7 to 79 fermions held together by a power-law potential

N identical fermions move in the three-dimensional continuum at zero total momentum, with H = Σpᵢ²/2m + Σv(rᵢⱼ) over all pairs and v(r) = r^(5/2). Units are ħ = m = 1. They have four spin states. Bound the bottom E of the spectrum when these hold 2 + 2 + 2 + 1, 4 + 4 + 4 + 3, 10 + 10 + 10 + 10 or 20 + 20 + 20 + 19 particles.

Bounds are rounded outwards (lower ones down, upper ones up), with each boson energy in the summary rounded up. Gaps come from the printed numbers.

Pairs. At zero total momentum H is the sum over pairs of ap² + v with a = 2/N (Hall–Post), so an even pair is above that operator's lowest even level, and an odd pair above its lowest odd one. Even pairs outnumber odd ones by at most Σ(column − row) over the Young diagram whose columns are the spin populations.
Stars. H is also half the sum, over each choice of a central particle, of the others moving independently around it in ap² + v with a = 1/(N − 1) (Lévy-Leblond). They must fill its levels by Pauli's rule. Let Fₙ be the sum of the lowest n states; labels such as 1p count the levels within a partial wave. A spin state with n particles then contributes [(N − n)Fₙ + nFₙ₋₁]/2.
Upper bounds come from determinants of oscillator orbitals, the lowest being exp(−r²/2s), filled in the order x, y, z, xx, xy, xz, yy, …. With Q quanta, their internal kinetic energy is (Q + (3/2)(N − 1))/2s, and their potential energy is a sum of Talmi integrals Iₖ, the means of v in the densities r²ᵏ exp(−r²/2s). As v is convex in r², any tangent α + λr² lies below it, and that solvable problem bounds E from the same side (envelope theory).

N = 2 + 2 + 2 + 1. At a = 2/7 the even and odd levels are at least 1.616 and 2.811. The diagram gives 6, so on average at least 7.5 of the 21 pairs are odd, and E ≥ 13.5 × 1.616 + 7.5 × 2.811 ≥ 42.89. At a = 1/6 the lowest states are at or above 1.198 (1s) and 2.083 (1p ×3), so E ≥ 7.5 F₂ + 6 F₁ = 7.5 × 3.281 + 6 × 1.198 ≥ 31.79. The determinant has Q = 3 and ⟨H⟩ = 6/s + (51/4)I₀ + 6I₁ + (9/4)I₂. At s = 0.231, I₀, I₁, … ≈ 0.69126, 1.2673, 1.9010, so ⟨H⟩ ≈ 25.974 + 20.695 and E ≤ 46.67. The tangent at r = 0.98 has α ≈ −0.23769 and λ ≈ 1.2374, so E ≥ 21α + 12√(14λ) ≥ 44.95.

N = 4 + 4 + 4 + 3. At a = 2/15 the even and odd levels are at least 1.058 and 1.840. The diagram gives 0, so on average at least 52.5 of the 105 pairs are odd, and E ≥ 52.5 × 1.058 + 52.5 × 1.840 ≥ 152.1. At a = 1/14 the lowest states are at or above 0.748 (1s) and 1.301 (1p ×3), so E ≥ 16.5 F₄ + 12 F₃ + 1.5 F₂ = 16.5 × 4.651 + 12 × 3.350 + 1.5 × 2.049 ≥ 120.0. The determinant has Q = 11 and ⟨H⟩ = 16/s + (165/4)I₀ + 45I₁ + (75/4)I₂. At s = 0.163, I₀, I₁, … ≈ 0.4471, 0.8196, 1.229, so ⟨H⟩ ≈ 98.2 + 78.4 and E ≤ 176.6. The tangent at r = 0.878 has α ≈ −0.1806 and λ ≈ 1.171, so E ≥ 105α + 32√(30λ) ≥ 170.7.

N = 10 + 10 + 10 + 10. At a = 1/20 the even and odd levels are at least 0.613 and 1.067. The diagram gives −120, so at least 450 of the 780 pairs are odd, and E ≥ 330 × 0.613 + 450 × 1.067 ≥ 682.4. At a = 1/39 the lowest states are at or above 0.423 (1s), 0.736 (1p ×3), 1.063 (1d ×5) and 1.086 (2s), so E ≥ 60 F₁₀ + 20 F₉ = 60 × 9.032 + 20 × 7.946 ≥ 700.8. The determinant has Q = 60 and ⟨H⟩ = 59.25/s + (5835/32)I₀ + (2535/8)I₁ + (765/16)I₂ + (1155/8)I₃ + (2835/32)I₄. At s = 0.102, I₀, I₁, … ≈ 0.248815, 0.456160, 0.684240, 0.928612, 1.18656, so ⟨H⟩ ≈ 580.882 + 461.821 and E ≤ 1042.8. The tangent at r = 0.801 has α ≈ −0.14356 and λ ≈ 1.1187, so E ≥ 780α + 118.5√(80λ) ≥ 1009.0.

N = 20 + 20 + 20 + 19. At a = 2/79 the even and odd levels are at least 0.4205 and 0.7314. The diagram gives −624, so on average at least 1852.5 of the 3081 pairs are odd, and E ≥ 1228.5 × 0.4205 + 1852.5 × 0.7314 ≥ 1871. At a = 1/78 the lowest states are at or above 0.2881 (1s), 0.5012 (1p ×3), 0.7236 (1d ×5), 0.7389 (2s), 0.9531 (1f ×7) and 0.9722 (2p ×3), so E ≥ 88.5 F₂₀ + 60 F₁₉ + 9.5 F₁₈ = 88.5 × 15.7369 + 60 × 14.7647 + 9.5 × 13.7925 ≥ 2409. The determinant has Q = 177 and ⟨H⟩ ≈ 147/s + 41415 s^(5/4). At s = 0.0738, ⟨H⟩ ≈ 1992 + 1593 and E ≤ 3585. The tangent at r = 0.758 has α ≈ −0.1251 and λ ≈ 1.088, so E ≥ 3081α + 294√(158λ) ≥ 3469.

Summary. The first bound puts every pair in the even level. The gap is between the best lower bound and the upper one, relative to the trial state's kinetic energy.
N | no Pauli rule | parity | stars | envelope | upper bound | gap
2 + 2 + 2 + 1 | 33.93 | 42.89 | 31.79 | 44.95 | 46.67 | 6.6% (envelope)
4 + 4 + 4 + 3 | 111.0 | 152.1 | 120.0 | 170.7 | 176.6 | 6.0% (envelope)
10 + 10 + 10 + 10 | 478.1 | 682.4 | 700.8 | 1009.0 | 1042.8 | 5.8% (envelope)
20 + 20 + 20 + 19 | 1295 | 1871 | 2409 | 3469 | 3585 | 5.8% (envelope)
Subtracting the energy of a Gaussian state of as many bosons proves that antisymmetry costs at least 44.95 − 33.98 = 10.97 for N = 7, 170.7 − 111.3 = 59.4 for N = 15, 1009.0 − 479.2 = 529.8 for N = 40 and 3469 − 1297 = 2172 for N = 79.